Raising a lower bound with batches of operators: 8 electrons in 6 orbitals of triplet dimethylformamide

Triplet dimethylformamide (C₃H₇NO, SMILES CN(C)C=O, with its heavy atoms numbered from the left). Bond lengths in Å: C4–O 1.28; C1–H8 1.09. We keep 8 electrons in 6 localized ROHF/6-31G orbitals of the triplet, and freeze the other 32. Filled in the mean field: 1 = σ(C1–H8), 2 = π(C4–O), 3 = p(O). Half filled: 4 = p(N), 5 = π*(C4–O). Empty: 6 = σ*(C1–H8).

Let a_p and b_p remove an up and a down electron from orbital p, and E_pq = a_p†a_q + b_p†b_q. Then H = Σ h_pq E_pq + ½ Σ (pq|rs) (E_pq E_rs − δ_qr E_ps) is defined by these rounded integrals, with h_pq = h_qp and (pq|rs) = (qp|rs) = (rs|pq). Any others are set to zero. That can drop small repulsion integrals, apart from their mean field, which we add to h. With that and the rounding, this H is only a model of the active space. Energies are in millihartree.
h11 = −2480, h22 = −2955, h33 = −3133, h44 = −2343, h55 = −2568, h66 = −1598, h12 = 4, h13 = 3, h14 = −4, h15 = 15, h16 = −121, h23 = 6, h24 = 71, h25 = 323, h26 = 2, h35 = 14, h45 = −90, h46 = 27, h56 = 8
(11|11) = 680, (11|22) = 161, (11|33) = 150, (11|44) = 276, (11|55) = 167, (11|66) = 631, (22|22) = 516, (22|33) = 522, (22|44) = 261, (22|55) = 481, (22|66) = 163, (33|33) = 724, (33|44) = 230, (33|55) = 461, (33|66) = 152, (44|44) = 606, (44|55) = 274, (44|66) = 271, (55|55) = 482, (55|66) = 169, (66|66) = 634
(16|16) = 156, (23|23) = 22, (24|24) = 13, (25|25) = 162, (35|35) = 16
(11|12) = 10, (11|14) = 37, (11|15) = 15, (11|24) = 16, (11|25) = 12, (11|26) = −12, (11|46) = −14, (11|56) = −17, (22|15) = −10, (22|16) = 19, (22|24) = −36, (22|25) = −64, (22|26) = 10, (22|45) = 15, (22|56) = 13, (33|16) = 16, (33|24) = −44, (33|25) = −163, (33|34) = 19, (33|35) = −14, (33|45) = 28, (44|14) = −32, (44|16) = 33, (44|24) = 48, (44|25) = 39, (44|34) = −19, (44|45) = −11, (44|46) = 23, (55|15) = −11, (55|16) = 19, (55|24) = −28, (55|25) = −11, (55|26) = 11, (55|56) = 14, (66|12) = 10, (66|14) = 33, (66|15) = 14, (66|16) = −12, (66|24) = 15, (66|25) = 12, (66|26) = −12, (66|46) = −16, (66|56) = −17
(16|46) = 16, (23|35) = −16, (24|25) = 19, (25|35) = 10, (25|45) = −23

E₀ is the lowest energy of this finite-basis H for 8 electrons with total spin 1. ⟨H⟩ is linear in the moments γ_pq = ⟨E_pq⟩ and Γ(pq|rs) = ⟨E_pq E_rs⟩ − δ_qr γ_ps, the spin-free one- and two-electron reduced density matrices (RDMs). As H is real, we can take the state to be real, with γ_pq = γ_qp and Γ(pq|rs) = Γ(rs|pq) = Γ(qp|sr). Minimizing ⟨H⟩ over all values of the moments that meet a chosen set of necessary conditions is a semidefinite program, and gives a lower bound (the variational 2-RDM method, or bootstrap).

Our operators are the excitations E_pq, the triplet excitations M_pq = √6 b_p†a_q, the singlet pairs S_pq = b_q a_p + b_p a_q, the triplet pairs T_pq = √6 a_q a_p, the hole pairs S† and T†, and c_p = √2 a_p and c†. The square roots only clear fractions. Averaging a state over all directions of its spin leaves γ and Γ unchanged, so we always do so, for trial states too. Then γ and Γ determine the averages of our operators' products.

The N-representability conditions that we impose are:
- Sum rules, two for the number of electrons and one for the total spin: Σ γ_pp = 8, Σ_r Γ(pq|rr) = 7γ_pq and Σ Γ(pq|qp) = −20.
- Box bounds: 0 ≤ γ_pp ≤ 2, 0 ≤ Γ(pp|qq) ≤ 4, and any other γ is within ±1 and Γ within ±2.
- ⟨A†A⟩ ≥ 0 for each single operator A above.
- The square O†O has ⟨O†O⟩ ≥ 0 for every real combination O of the operators in a chosen basis, so that their moment matrix ⟨A†B⟩ is positive semidefinite. It has a block for each type of operator, and the constant 1 counts as type E. Complete blocks give the P (S, T), Q (S†, T†) and G (E, M) conditions.

This H is small enough to diagonalize, so we do that first. To make a trial state, we take the main kets of the exact lowest state, and optimize and round their amplitudes. This trial state, which we don't normalize, gives an upper bound. In its kets, pq creates the singlet pair a_p†b_q† + a_q†b_p†, pp creates a_p†b_p†, and a lone p creates a_p†.
ψ = 100|11 22 33 4 5⟩ − 9|22 33 66 4 5⟩ + |22 33 66 1 5⟩
Its energy is U ≈ −13018.199, and its correlation energy, counted from its first ket, is 14.2. The orbitals hold 1.98, 2.00, 2.00, 1.00, 1.00 and 0.02 electrons. By the gap we mean U minus the lower bound, and by a gain or loss a rise or fall of the lower bound. We also solve with complete blocks beforehand, and use that bound and E₀ to judge our progress and decide when to stop.

We start from 73 operators, and add 19 by a quick search that, after each solve, takes the candidate with the highest estimated gain per operator. That gives this basis:
Block E: all but E13, E23, E31, E36, E41, E42, E43, E46, E53, E54, E63 and E64
Block M: all but M13, M23, M31, M32, M33, M34, M35, M36, M41, M43, M45, M53, M63 and M64
Block S: S11, S12, S14, S15, S16, S22, S25, S26, S55, S56, S66
Block S†: all but S13†, S14†, S24†, S35†, S36†, S44†, S45† and S46†
Block T: T12, T15, T16, T25, T26, T56
Block T†: T12†, T15†, T16†, T25†, T26†, T56†
Block c: all but c3 and c4
Block c†: all but c4†
The bound is then −13070.5.

For a large molecule, one solve for each operator is too slow, so here we add batches of up to 7. A candidate is an operator or small group that would give its block a negative eigenvalue at the minimizer, and its square is that of the lowest eigenvector. In each round we shortlist up to 80 candidates, by cheap estimates that use ψ. Choices are made before rounding, and ties or very near ties are broken arbitrarily. Gains, losses and computed bounds follow from the rounded gaps, so a very small gain or loss shows as zero. Moments, matrix entries, weights and other diagnostics are each rounded from unrounded values, so they can disagree in the last digits, or show as zero when small. Numbers are computed in floating point unless they are called proved. Proved bounds are rounded outwards, and the windows between them come from the printed numbers, as do percentages. By the minimizer we mean the optimal moments, taken near their analytic centre if they aren't unique.

If a square averages to −v at the minimizer, forcing it up to zero should raise the bound by about kv²/2, where k is its stiffness. A new operator often gains more than that, since it allows other squares too. One extra solve gives the stiffness of every square: 1/k = gᵀ(∇²Φ)⁻¹g, where g is the gradient of that average with respect to the independent moments, and Φ = −μ Σ log det is the interior-point solver's barrier, summed over the blocks and scalar inequalities, at the central path's point with μ = gap/200.

Candidates can overlap, if they push the minimizer the same way. With C_ij = g_iᵀ(∇²Φ)⁻¹g_j, the overlap of two is C_ij/√(C_ii C_jj), and a batch's joint estimate is the maximum of w·v − wᵀCw/2 over weights w ≥ 0. We fill batches in several ways: by violation per operator, by estimate per operator, by whatever adds most to the joint estimate per operator, and by estimate within each of the two most promising blocks, if that gives a full batch that is new. To offset the factors √6, we divide the violations in blocks M, T and T† by 3 before comparing them. We then solve again for each batch and keep the best. The gains of single candidates and pairs are shown only for comparison, and the pairs are mostly those with the lowest and highest overlaps.

The dual solution is a certificate: it writes ⟨H⟩ as the bound plus nonnegative terms, such as weighted squares. A term's slack is its value in ψ, so the slacks add up to the gap and show where the bound, or ψ, falls short. In a tight certificate, an operator's square can therefore have a large weight only if the operator nearly annihilates ψ. A certificate's split into squares isn't unique, so squares that we quote in different places can come from different splits.

Round 1. The gap is 52.3.
Slack in each block or other part of the certificate, leaving out any that rounds to zero: single operators 1, E 28, M 18, S 4, S† 1.
Terms with most slack, taking at most one from each block: the square of E45 − 0.42 E55 + 0.37 E11 − 0.44 + … with weight 60 has 14; the square of M46 + 0.67 M24 − 0.53 M44 + 0.43 M11 + … with weight 13 has 13; the square of S16 + 0.44 S66 + 0.17 S14 + 0.07 S11 + … with weight 118 has 3.8.
The candidates in any of the batches:
add | lowest eigenvector of the enlarged matrix | eigenvalue −v | eigenvector's square in ψ | k | kv²/2 | gain
E13 | 0.7 E13 + 0.5 E12 − 0.4 E14 + 0.4 E15 + … | −0.27 | 0.015 | 0.13 | <0.1 | 0.2
E42 | 0.5 E24 + 0.5 E44 + 0.4 E42 + 0.3 E52 + … | −0.17 | 0.27 | 11 | 0.2 | 8.7
E46 | 0.7 E46 + 0.5 E44 − 0.3 E33 + 0.2 E24 + … | −0.37 | 0.007 | 8.0 | 0.5 | 11.7
E54 | 0.6 E54 − 0.6 E55 + 0.3 E44 + 0.3 E56 + … | −0.35 | 0.15 | 3.0 | 0.2 | 9.4
S13 | 0.9 S16 + 0.3 S66 + 0.2 S14 − 0.03 S13 + … | −0.0018 | 0.031 | 14 | <0.1 | 0.0
S24 | 0.8 S26 − 0.4 S55 + 0.3 S24 − 0.2 S25 + … | −0.018 | 0.16 | 260 | <0.1 | 0.1
S35 | 0.9 S16 − 0.3 S66 − 0.1 S55 − 0.08 S35 + … | −0.00026 | 0.022 | 2.7 | <0.1 | 0.0
S36 | 0.7 S36 + 0.5 S16 + 0.3 S26 + 0.3 S56 + … | −0.060 | 0.016 | 0.090 | <0.1 | 0.0
S44 | S16 + 0.2 S66 + 0.2 S14 − 0.07 S44 + … | −0.0042 | 0.025 | 39 | <0.1 | 0.4
S45 | 0.7 S55 − 0.7 S45 − 0.2 S56 + 0.08 S25 + … | −0.35 | 0.009 | 47 | 2.9 | 3.3
S46 | 0.8 S46 + 0.4 S16 − 0.3 S66 + 0.2 S26 + … | −0.080 | 0.032 | 400 | 1.3 | 2.8
S13† | 0.7 S13† + 0.6 S12† + 0.4 S15† + 0.1 S34† + … | −0.17 | 0.001 | 0.13 | <0.1 | 0.0
S14† | 0.7 S14† − 0.4 S34† − 0.4 S16† + 0.2 S11† + … | −0.061 | 0.0083 | 0.39 | <0.1 | 3.9
S24† | 0.7 S24† − 0.5 S55† + 0.4 S34† − 0.3 S22† + … | −0.32 | 0.001 | 23 | 1.2 | 5.8
S35† | 0.7 S35† − 0.5 S23† + 0.3 S55† + 0.2 S34† + … | −0.29 | <0.001 | 70 | 2.9 | 7.6
S44† | 0.7 S44† − 0.5 S34† + 0.5 S22† + 0.2 S25† + … | −0.51 | 0.002 | 13 | 1.7 | 12.7
S45† | 0.7 S22† + 0.6 S45† + 0.2 S34† + 0.2 S12† + … | −0.12 | 0.001 | 1.1 | <0.1 | 0.9
S46† | 0.8 S11† − 0.5 S46† − 0.2 S56† + 0.2 S66† + … | −0.19 | 0.27 | 43 | 0.8 | 1.5
T14† | 0.7 T14† − 0.7 T16† + 0.1 T15† − 0.1 T12† + … | −0.10 | 0.013 | 400 | 2.0 | 2.5
T35† | 0.7 T15† − 0.5 T35† + 0.5 T25† − 0.2 T12† + … | −0.035 | 0.011 | 0.30 | <0.1 | 0.0
Some pairs of them:
one | other | overlap | gain from both
E13 | S13† | 0.80 | 0.4
E42 | S24† | −0.42 | 14.2
E54 | S44† | 0.81 | 21.7
S35 | T35† | −0.02 | 0.0
The batches:
filled by | candidates | sum of estimates | joint estimate | gain
most violated | S44†; E46; E54; S45; S24†; S35†; E13 | 9.4 | 11 | 43.7
highest estimates | S35†; S45; T14†; S44†; S46; S24†; S46† | 12.8 | 13 | 38.9
best joint estimate | S35†; S45; S24†; S44†; T14†; E42; T35† | 10.9 | 14 | 36.0
block S† only | S35†; S44†; S24†; S46†; S45†; S13†; S14† | 6.6 | 7.0 | 45.1
block S only | S45; S46; S24; S44; S36; S13; S35 | 4.2 | 3.9 | 14.4
We keep S13†, S14†, S24†, S35†, S44†, S45† and S46†.

Round 2. The gap is 7.20.
The candidates in any of the batches:
add | eigenvector | −v | in ψ | k | kv²/2 | gain
E23 | 0.7 E23 − 0.6 E56 + 0.3 E21 + 0.2 E26 + … | −0.042 | 0.0054 | 3.9 | <0.01 | 0.06
E31 | 0.7 E31 + 0.5 E66 + 0.3 E21 + 0.2 E24 + … | −0.035 | 0.0065 | 3.9 | <0.01 | 0.08
E36 | 0.7 E36 + 0.6 E34 − 0.2 E45 + 0.2 E25 + … | −0.12 | 0.001 | 0.025 | <0.01 | 0.01
E42 | 0.7 E35 − 0.5 E56 + 0.3 E15 − 0.05 E42 + … | −0.0026 | 0.0065 | 1300 | <0.01 | 0.05
E43 | 0.6 E56 + 0.6 E25 − 0.3 E33 + 0.06 E43 + … | −0.0033 | 0.0072 | 430 | <0.01 | 0.01
E46 | 0.7 E46 + 0.4 E44 − 0.4 E45 − 0.4 E33 + … | −0.25 | 0.008 | 33 | 1.0 | 4.64
E54 | 0.8 E56 + 0.6 E54 − 0.2 E55 − 0.2 E24 + … | −0.077 | 0.0053 | 99 | 0.29 | 0.67
E64 | 0.6 E33 − 0.4 E11 − 0.4 E66 − 0.2 E64 + … | −0.022 | 0.026 | 51 | 0.01 | 2.39
M64 | 0.9 M66 − 0.3 M14 + 0.3 M46 + 0.1 M64 + … | −0.027 | 0.041 | 1400 | 0.51 | 0.83
S13 | S66 + 0.1 S11 + 0.09 S16 + 0.003 S13 + … | −0.000013 | 0.0033 | 95000 | <0.01 | 0.00
S24 | S66 − 0.2 S16 − 0.2 S26 − 0.019 S24 + … | −0.00022 | 0.0023 | 21000 | <0.01 | 0.01
S34 | S66 + 0.3 S16 + 0.1 S11 + 0.007 S34 + … | −0.000050 | 0.0050 | 56000 | <0.01 | 0.00
S36 | 0.7 S16 + 0.6 S36 + 0.2 S66 + 0.2 S26 + … | −0.044 | 0.013 | 0.016 | <0.01 | 0.00
S44, S46 | 0.8 S46 + 0.6 S44 + 0.06 S16 + 0.05 S66 + … | −0.25 | 0.006 | 110 | 3.4 | 4.52
S45 | 0.7 S56 + 0.7 S45 − 0.3 S55 − 0.1 S66 + … | −0.10 | 0.004 | 43 | 0.22 | 0.32
S36† | 0.7 S36† − 0.6 S34† + 0.2 S16† + 0.2 S33† + … | −0.068 | 0.0012 | 0.016 | <0.01 | 0.00
T14 | T16 + 0.1 T14 + … | −0.00072 | 0.029 | 7200 | <0.01 | 0.01
T24† | 0.7 T24† + 0.7 T25† + 0.2 T12† − 0.09 T15† + … | −0.014 | 0.0002 | 670 | 0.07 | 0.22
Some pairs of them:
one | other | overlap | gain from both
E36 | S36† | −0.84 | 0.39
E46 | S45 | 0.73 | 4.64
S13 | S34 | 0.67 | 0.00
S13 | T14 | −0.03 | 0.01
The batches:
filled by | candidates | sum of estimates | joint estimate | gain
most violated | E46; S44, S46; E36; S45; E54; S36† | 4.91 | 3.8 | 4.93
highest estimates | S44, S46; E46; M64; E54; S45; T24† | 5.49 | 3.8 | 5.09
best joint estimate | S44, S46; E46; E54; T14; M64; S34 | 5.20 | 4.0 | 5.03
block S only | S44, S46; S45; S24; S34; S36; S13 | 3.62 | 3.6 | 4.53
block E only | E46; E54; E64; E42; E23; E31; E43 | 1.30 | 2.0 | 5.01
We keep E46, E54, M64, S44, S45, S46 and T24†. Since E46 takes an electron from the nearly empty σ*(C1–H8), it nearly annihilates ψ, and its square averages to only 0.0082 there. The new certificate has E46 in the square of E46 + 0.61 E11 + 0.55 E44 − 2.02 + …, with weight 36, and its cross terms with E46 supply 39 of the coefficient 46 of Γ(44|46) in ⟨H⟩.

Round 3. The gap is 2.107.
The candidates in any of the batches:
add | eigenvector | −v | in ψ | k | kv²/2 | gain
E13 | 0.7 E13 + 0.5 E66 + 0.4 E11 − 0.2 E22 + … | −0.029 | 0.0083 | 0.20 | <0.001 | 0.057
E23 | 0.7 E23 + 0.6 E26 − 0.4 E56 + 0.2 E21 + … | −0.047 | 0.0014 | 1.2 | 0.001 | 0.013
E31 | 0.7 E31 + 0.5 E66 − 0.3 E22 + 0.2 E11 + … | −0.026 | 0.0036 | 2.3 | 0.001 | 0.030
E36 | 0.7 E36 − 0.4 E22 + 0.3 E25 + 0.3 E66 + … | −0.056 | 0.0009 | 0.11 | <0.001 | 0.000
E41 | 0.6 E25 − 0.4 E16 + 0.3 E44 + 0.014 E41 + … | −0.00018 | 0.0010 | 41000 | 0.001 | 0.006
E42 | 0.7 E35 + 0.4 E15 − 0.3 E45 − 0.03 E42 + … | −0.00066 | 0.0030 | 3300 | 0.001 | 0.010
E53 | 0.8 E26 − 0.5 E56 + 0.4 E24 − 0.04 E53 + … | −0.0017 | 0.0036 | 310 | <0.001 | 0.002
M36 | 0.7 M36 − 0.5 M16 − 0.4 M66 − 0.3 M22 + … | −0.10 | 0.001 | 0.0020 | <0.001 | 0.000
M41 | 0.9 M16 − 0.3 M11 + 0.1 M22 + 0.006 M41 + … | −0.00011 | 0.0011 | 170000 | 0.001 | 0.008
S36 | 0.7 S36 + 0.6 S66 + 0.5 S16 + 0.09 S26 + … | −0.046 | 0.0076 | 0.0027 | <0.001 | 0.000
S36† | 0.7 S36† + 0.6 S33† + 0.3 S16† + 0.09 S34† + … | −0.043 | 0.0002 | 0.0024 | <0.001 | 0.003
T13† | 0.6 T13† − 0.5 T12† + 0.5 T16† + 0.2 T15† + … | −0.021 | 0.0010 | 0.0084 | <0.001 | 0.002
T14† | 0.8 T16† + 0.5 T24† − 0.3 T25† − 0.1 T14† + … | −0.00018 | 0.00029 | 5100 | <0.001 | 0.001
T23† | 0.7 T23† − 0.6 T26† + 0.3 T12† − 0.06 T15† + … | −0.081 | 0.0014 | 0.28 | 0.001 | 0.075
T34† | 0.8 T12† + 0.6 T34† − 0.2 T15† + 0.2 T25† + … | −0.0085 | 0.00094 | 4.9 | <0.001 | 0.011
T35† | 0.7 T35† − 0.6 T26† − 0.3 T15† − 0.1 T25† + … | −0.047 | 0.0027 | 0.61 | 0.001 | 0.050
T45† | 0.8 T25† + 0.5 T24† + 0.4 T12† + 0.017 T45† + … | −0.00055 | 0.00071 | 7500 | 0.001 | 0.005
T46† | 0.8 T24† + 0.5 T16† − 0.2 T25† − 0.005 T46† + … | −0.000068 | 0.00010 | 3200 | <0.001 | 0.000
Some pairs of them:
one | other | overlap | gain from both
E13 | S36† | −0.32 | 0.059
E13 | T13† | 0.98 | 0.057
E23 | T14† | 0.01 | 0.014
M36 | S36 | 0.99 | 0.027
The batches:
filled by | candidates | sum of estimates | joint estimate | gain
most violated | E36; E23; S36; S36†; M36; E13; T23† | 0.002 | 0.001 | 0.132
highest estimates | E23; T45†; M41; T23†; E31; E42; T35† | 0.007 | 0.005 | 0.970
best joint estimate | E23; T45†; M41; E31; E42; T35†; T34† | 0.006 | 0.005 | 0.095
block E only | E23; E31; E42; E41; E53; E36; E13 | 0.004 | 0.003 | 0.111
block T† only | T45†; T23†; T35†; T34†; T14†; T46†; T13† | 0.003 | 0.003 | 1.021
We keep T13†, T14†, T23†, T34†, T35†, T45† and T46†.

With 21 operators added, the bound is −13019.285 and the gap is 1.086. We stop here, because little is left to gain in this way.

To judge what completing one block would gain, we can add up kv²/2 over the negative eigenvectors that it would have at the last minimizer:
block | lowest eigenvalue | Σ kv²/2 | gain
E | −0.0092 | <0.001 | 0.055
M | −0.014 | <0.001 | 0.030
S | −0.0012 | <0.001 | 0.002
S† | −0.010 | <0.001 | 0.002
T | 0.0006 | 0 | 0.000
T† | −0.0055 | <0.001 | 0.000
Completing every block, which gives all of P, Q and G, would leave a gap of 1.006. Adding the T1 and T2 conditions as well, ⟨O†O + OO†⟩ ≥ 0 for every cubic O, would leave 0.046.

The sum-of-squares certificate for the conditions that we chose, rounded to rational numbers and verified in exact arithmetic, proves E₀ ≥ −13019.286. These are some of its main squares:
weight | operator | slack
324 | E11 + 0.99 E66 + 0.21 E44 − 2.42 + … | 0.02
243 | S16† − 0.13 S11† − 0.1 S14† − 0.05 S15† + … | 0.04
169 | M16 − 0.1 M61 + 0.06 M46 + 0.05 M66 + … | 0.06
107 | E16 + 0.19 E14 + 0.1 E15 + 0.1 E61 + … | 0.07
94 | S44† + 0.26 S24† − 0.22 S14† − 0.1 S34† + … | 0.003
76 | S66 − 0.26 S16 − 0.16 S46 + 0.1 S11 + … | 0.03
The sum E11 + E66 counts the electrons in σ(C1–H8) and σ*(C1–H8) together, and that number fluctuates much less than its parts: its variance is 0.00010 in ψ, against 0.032 for E11 alone.
Since S16† puts an electron into the nearly full σ(C1–H8), it nearly annihilates ψ, and its square averages to about 0 there.
To see why M16 and M61 go together, note that M16|22 33 66 4 5⟩ = −M61|11 22 33 4 5⟩. These kets have amplitudes −9 and 100 in ψ, so they cancel in M16 − 0.09 M61. Its square averages to 0.00030 in ψ, against 0.049 for M16 alone.

With the trial state, we have proved −13019.286 ≤ E₀ ≤ −13018.199, a window of 1.087, or 7.7% of ψ's correlation energy. Our earlier diagonalization gave E₀ ≈ −13018.245, so the lower bound is off by 1.041 and the upper by 0.046.